An electron and a repulsive charge in a disc with a magnetic field and a flux line: Temple and Lehmann bounds

In effective atomic units, H = ½(−i∇ + A)² + 1/r acts in the 2D continuum region r < 1, with ψ = 0 at r = 1. The vector potential A_φ = 4r + 0.25/r describes a uniform field B = 8 and a line of 0.25 flux quanta at the centre. States go as e^(imφ). The wave function is regular at r = 0. Enclose E, the lowest level with m = 0. Levels are counted within that sector.

Bounds, including intermediate ones, are rounded outwards (lower ones down, upper ones up). Gaps and percentages come from the printed numbers.

If E < ρ ≤ E₂, the second level, then (H − E)(H − ρ) ≥ 0. That gives Temple's E ≥ ⟨H⟩ − variance/(ρ − ⟨H⟩) whenever ⟨H⟩ < ρ. Here ½(m/r + A_φ)² = 0.03125/r² + 1 + 8r², so the kinetic energy has angular momentum 1/4. Since 1/r + 1 + 8r² ≥ 4.77, and the second level without it is at least 17.44, E₂ ≥ 22.21. Rounding down, take ρ = 22.

Put r = x and write the radial function as r^(1/4) f(x). On 0 < x < 1,
  Hf = [−2x f″ − 3f′ + (4 + 4x + 32x³)f]/(4x).
The measure is x^(3/2) dx, and f needs f(1) = 0. The first three basis functions are
  f₁ = 1 − x,  Hf₁ = (7/4)/x − x + 8x² − 8x³
  f₂ = x − x²,  Hf₂ = −(3/4)/x + 7/2 − x² + 8x³ − 8x⁴
  f₃ = x² − x³,  Hf₃ = −5/2 + (25/4)x − x³ + 8x⁴ − 8x⁵
i, j | ⟨fᵢ, fⱼ⟩ | ⟨fᵢ, Hfⱼ⟩ | ⟨Hfᵢ, Hfⱼ⟩
1, 1 | 16/315 | 7547/15015 | 1921369/291720
1, 2 | 16/693 | 1411/6435 | 63603413/38798760
2, 2 | 16/1287 | 112681/765765 | ≈2.53343237
1, 3 | 16/1287 | 13319/109395 | ≈1.43080166
2, 3 | 16/2145 | 1450607/14549535 | 37329767/18721080
3, 3 | 16/3315 | 1120307/14549535 | ≈2.02816211

Alone, f₁ has ⟨H⟩ = 22641/2288 ≈ 9.896 and variance 31.747. Subtracting 31.747/12.104 ≈ 2.623 gives E ≥ 7.27.
The 2×2 secular equation ε² − 36.56018ε + 263.0012 ≈ 0 has roots 9.8445 and 26.716 (rounded up), so E ≤ 9.8445. Lehmann's vector, which maximizes the Temple bound, is near
  f = f₁ + f₂ = 1 − x²,
  Hf = 1/x + 7/2 − x + 7x² − 8x⁴,
with ⟨H⟩ = 208349/20944 ≈ 9.948 and variance 14.37. Subtracting 14.37/12.05 ≈ 1.193 gives E ≥ 8.75.
The 3×3 secular equation ε³ − 93.9162ε² + 2335.10ε − 14677.7 ≈ 0 has roots 9.6389, 26.236 and 58.042 (rounded up), so E ≤ 9.6389. Lehmann's vector is near
  f = 2f₁ + 5f₂ − 4f₃ = 2 + 3x − 9x² + 4x³,
  Hf = −(1/4)/x + 55/2 − 27x + 11x² + 28x³ − 72x⁴ + 32x⁵,
with ⟨H⟩ ≈ 9.66481 and variance 0.64810. Subtracting 0.64810/12.335 ≈ 0.05254 gives E ≥ 9.6122.

More polynomials close the gap, which is given relative to Δ = E₂ − E ≈ 14.8:
functions | Ritz upper | Temple with Ritz's vector | Lehmann lower | gap/Δ | seconds
1 | 9.9 | 7.2 | 7.2 | 0.18 | 0.002
2 | 9.9 | 8.1 | 8.8 | 0.074 | 0.003
3 | 9.639 | 9.574 | 9.613 | 0.0018 | 0.003
4 | 9.637 | 9.564 | 9.614 | 0.0016 | 0.005
6 | 9.634561 | 9.634200 | 9.634466 | 6.4e-6 | 0.009
8 | 9.63455666 | 9.63455589 | 9.63455649 | 1.1e-8 | 0.01

The lower bound that each floor gives, with three functions (the last is min Hψ/ψ for a polynomial with one node):
floor | ρ | Lehmann
potential's minimum | 22.21 | 9.6140
local energy | 24.4 | 9.6208
At ρ = 22, raising the lower bound from 9.613 to 9.63455649 closes 83% of the 3-function gap.

Local-energy bounds on the lowest level at five values of m:
m | lower | upper
1 | 18.417 | 18.418
0 | 9.634 | 9.635
−1 | 7.747 | 7.748
−2 | 9.481 | 9.482
−3 | 12.616 | 12.617
So E lies above the lowest levels of m = −1 and −2, and below every level of m = 1 and −3.